Ground-state bootstrap of a chain of quartic oscillators

On the whole of ℝ³, with ħ = 1, H = 0.5p_x² + 0.5p_y² + 0.125p_z² + V and
  V = 0.1(x⁴ + y⁴ + z⁴) + 0.25xy + 0.5yz − x.
Bound the ground energy E₀ on both sides.

Bounds, including derived ones, are rounded outwards (lower ones down, upper ones up). Widths, growth factors and percentages come from the printed numbers.

Expanded, V = 0.1x⁴ + 0.1y⁴ + 0.1z⁴ + 0.25xy + 0.5yz − x. The partial derivatives of V are
  V_x = 0.4x³ + 0.25y − 1
  V_y = 0.4y³ + 0.25x + 0.5z
  V_z = 0.4z³ + 0.5y
Stationarity, ⟨[H, O]⟩ = 0, gives
  O = xp_x: ⟨p_x²⟩ = 0.4⟨x⁴⟩ + 0.25⟨xy⟩ − ⟨x⟩
  O = yp_y: ⟨p_y²⟩ = 0.4⟨y⁴⟩ + 0.25⟨xy⟩ + 0.5⟨yz⟩
  O = zp_z: ⟨p_z²⟩ = 1.6⟨z⁴⟩ + 2⟨yz⟩
  O = p_x: 0.4⟨x³⟩ + 0.25⟨y⟩ − 1 = 0
  O = p_y: 0.4⟨y³⟩ + 0.25⟨x⟩ + 0.5⟨z⟩ = 0
So E₀ = ⟨ε⟩, with ε = 0.3x⁴ + 0.3y⁴ + 0.3z⁴ + 0.5xy + yz − 1.5x.

Every state has ⟨O†O⟩ ≥ 0, and the ground state also has ⟨O†[H, O]⟩ ≥ 0, as O cannot lower its energy. For O = ∂_x + W, with a polynomial W, these are ⟨P⟩ ≥ 0 and ⟨N⟩ ≥ 0, where
  P = xV_x + W² − W_x, N = ½V_xx − 2WV_x + 0.5W_x² + 0.5W_y² + 0.125W_z², and likewise in the other variables, with their own ⟨p²⟩ from above as the first term of P.

From below:
  O = ∂_x − 1.1 + 0.46x + 0.15y − 0.07z + 0.35x² − 0.01xy + 0.02xz + 0.03y² + 0.01z²: P₁ = 0.5225x⁴ − 0.007x³y + 0.014x³z + 0.0211x²y² − 0.0004x²yz + 0.0074x²z² − 0.0006xy³ + 0.0012xy²z − 0.0002xyz² + 0.0004xz³ + 0.0009y⁴ + 0.0006y²z² + 0.0001z⁴ + 0.322x³ + 0.0958x²y − 0.0306x²z + 0.0246xy² + 0.0074xyz + 0.0064xz² + 0.009y³ − 0.0042y²z + 0.003yz² − 0.0014z³ − 0.5584x² + 0.41xy − 0.1084xz − 0.0435y² − 0.021yz − 0.0171z² − 2.712x − 0.32y + 0.134z + 0.75
  O = ∂_y + 0.23 + 0.3x + 0.65y + 0.53z − 0.08x² − 0.01xy + 0.01xz − 0.18y² + 0.01yz − 0.06z²: P₂ = 0.0064x⁴ + 0.0016x³y − 0.0016x³z + 0.0289x²y² − 0.0018x²yz + 0.0097x²z² + 0.0036xy³ − 0.0038xy²z + 0.0014xyz² − 0.0012xz³ + 0.4324y⁴ − 0.0036y³z + 0.0217y²z² − 0.0012yz³ + 0.0036z⁴ − 0.048x³ − 0.11x²y − 0.0788x²z − 0.121xy² + 0.0084xyz − 0.0254xz² − 0.234y³ − 0.1778y²z − 0.0674yz² − 0.0636z³ + 0.0532x² + 0.6354xy + 0.3226xz + 0.3397y² + 1.1936yz + 0.2533z² + 0.148x + 0.659y + 0.2338z − 0.5971
  O = ∂_z − 0.7 − 0.43x + 0.68y + 0.84z + 0.18x² − 0.03xz + 0.43y² + 0.01yz + 0.27z²: P₃ = 0.0324x⁴ − 0.0108x³z + 0.1548x²y² + 0.0036x²yz + 0.0981x²z² − 0.0258xy²z − 0.0006xyz² − 0.0162xz³ + 0.1849y⁴ + 0.0086y³z + 0.2323y²z² + 0.0054yz³ + 1.6729z⁴ − 0.1548x³ + 0.2448x²y + 0.3282x²z − 0.3698xy² − 0.0494xyz − 0.2826xz² + 0.5848y³ + 0.736y²z + 0.384yz² + 0.4536z³ − 0.0671x² − 0.5848xy − 0.6804xz − 0.1396y² + 3.1284yz + 0.3276z² + 0.632x − 0.962y − 1.716z − 0.35
  ε − 0.5P₁ − 0.5P₂ − 0.125P₃ = 0.0315x⁴ + 0.0027x³y − 0.00485x³z − 0.04435x²y² + 0.00065x²yz − 0.0208125x²z² − 0.0015xy³ + 0.004525xy²z − 0.000525xyz² + 0.002425xz³ + 0.0602375y⁴ + 0.000725y³z − 0.0401875y²z² − 0.000075yz³ + 0.0890375z⁴ − 0.11765x³ − 0.0235x²y + 0.013675x²z + 0.094425xy² − 0.001725xyz + 0.044825xz² + 0.0394y³ − 0.001y²z − 0.0158yz² − 0.0242z³ + 0.2609875x² + 0.0504xy − 0.02205xz − 0.13065y² + 0.02265yz − 0.15905z² − 0.297x − 0.04925y + 0.0306z − 0.0327
This is −0.31 plus a sum of squares, whose exact Gram matrix has size 10.
Hence E₀ ≥ −0.31.

From above:
  O = ∂_x + 1.4x: N₄ = −1.12x⁴ + 0.6x² − 0.7xy + 2.8x + 0.98
  O = ∂_y + 1.3y + 0.2z: N₅ = −1.04y⁴ − 0.16y³z − 0.65xy − 0.1xz + 0.6y² − 1.3yz − 0.2z² + 0.85
  O = ∂_z + 0.2y + 2.4z: N₆ = −0.16yz³ − 1.92z⁴ − 0.2y² − 2.4yz + 0.6z² + 0.74
  −ε − 0.45N₄ − 0.36N₅ − 0.18N₆ − 0.8V_x + 0.21V_y − 0.01V_z = 0.204x⁴ + 0.0744y⁴ + 0.0576y³z + 0.0288yz³ + 0.0456z⁴ − 0.32x³ + 0.084y³ − 0.004z³ − 0.27x² + 0.049xy + 0.036xz − 0.18y² − 0.1yz − 0.036z² + 0.2925x − 0.205y + 0.105z − 0.0802
This is −0.62 plus a sum of squares, whose exact Gram matrix has size 9.
Hence E₀ ≤ 0.62.

Give weight 1 to x, y and z and weight 2 to each momentum. Both conditions, for all O up to a total weight, and stationarity, for products of two such O, form a semidefinite program in the moments. Its least and greatest ⟨H⟩ bound E₀, and its duals are checked exactly. The width between the bounds is relative to the zero-point energy, E₀ − min V ≈ 1.68.

constraints | free moments | lower | upper | width | seconds
⟨V⟩ with position moments only | 34 | −1.7707 | none | — | 0.03
weight 2, without ⟨O†[H, O]⟩ ≥ 0 | 28 | −0.28 | none | — | 0.05
weight 2 (13 operators) | 46 | −0.28 | 0.41 | 0.41 | 0.1
weight 3 (32 operators) | 134 | −0.0949 | −0.061 | 0.020 | 2
weight 4 (71 operators) | 263 | −0.088993 | −0.0876 | 8.3×10⁻⁴ | 22

Trial states give E₀ ≤ −0.059 (Hartree product) and E₀ ≤ −0.088908 (24 oscillator states a variable). The bootstrap's upper bound passes the first at weight 3.

With constraints left out at weight 3, each bound's distance from the opposite end of the best interval, [−0.088993, −0.088908], grows by the factor in brackets:

restriction | lower | upper
no O above weight 2 mixes three variables | −0.0949 (×1.0) | −0.061 (×1.0)
⟨O†[H, O]⟩ ≥ 0 only to weight 2, stationarity kept | −0.28 (×32) | 0.41 (×18)
no O of weight 3 acts on x | −0.107 (×3.0) | 0.12 (×7.5)
no O of weight 3 acts on y | −0.169 (×13) | 0.15 (×8.5)
no O of weight 3 acts on z | −0.119 (×5.0) | 0.09 (×6.4)

The same constraints bound other means. The further columns are uncertified.

mean of | certified at weight 3 | a loose optimum at weight 2, without ⟨O†[H, O]⟩ ≥ 0 | Hartree product state
x | [1.181, 1.205] | 1.07 | 1.21
y | [−0.83, −0.69] | −0.18 | −0.87
z | [0.58, 0.75] | 0.063 | 0.79
x² | [1.779, 1.822] | 1.58 | 1.83
y² | [1.13, 1.24] | 1.46 | 1.21
z² | [0.81, 0.93] | 1.19 | 0.89
xy | [−1.05, −0.89] | −0.38 | −1.05
yz | [−0.78, −0.65] | −0.94 | −0.69
xz | [0.73, 0.92] | 0.22 | 0.96

The variance of x is at least 0.326, so the dipole sum rule makes its polarizability at least 4 × 0.326² ≥ 0.425. A Gaussian with variances 0.34, 0.42 and 0.24, centred at (1.2, −0.87, 0.8), gives E₀ ≤ −0.0263, above the best upper bound by 3.7% of the zero-point energy. The harmonic approximation min V + ½Σω, with min V ≈ −1.771 and ω ≈ 0.62, 1.45, 1.67, gives 0.099, which is provably too high.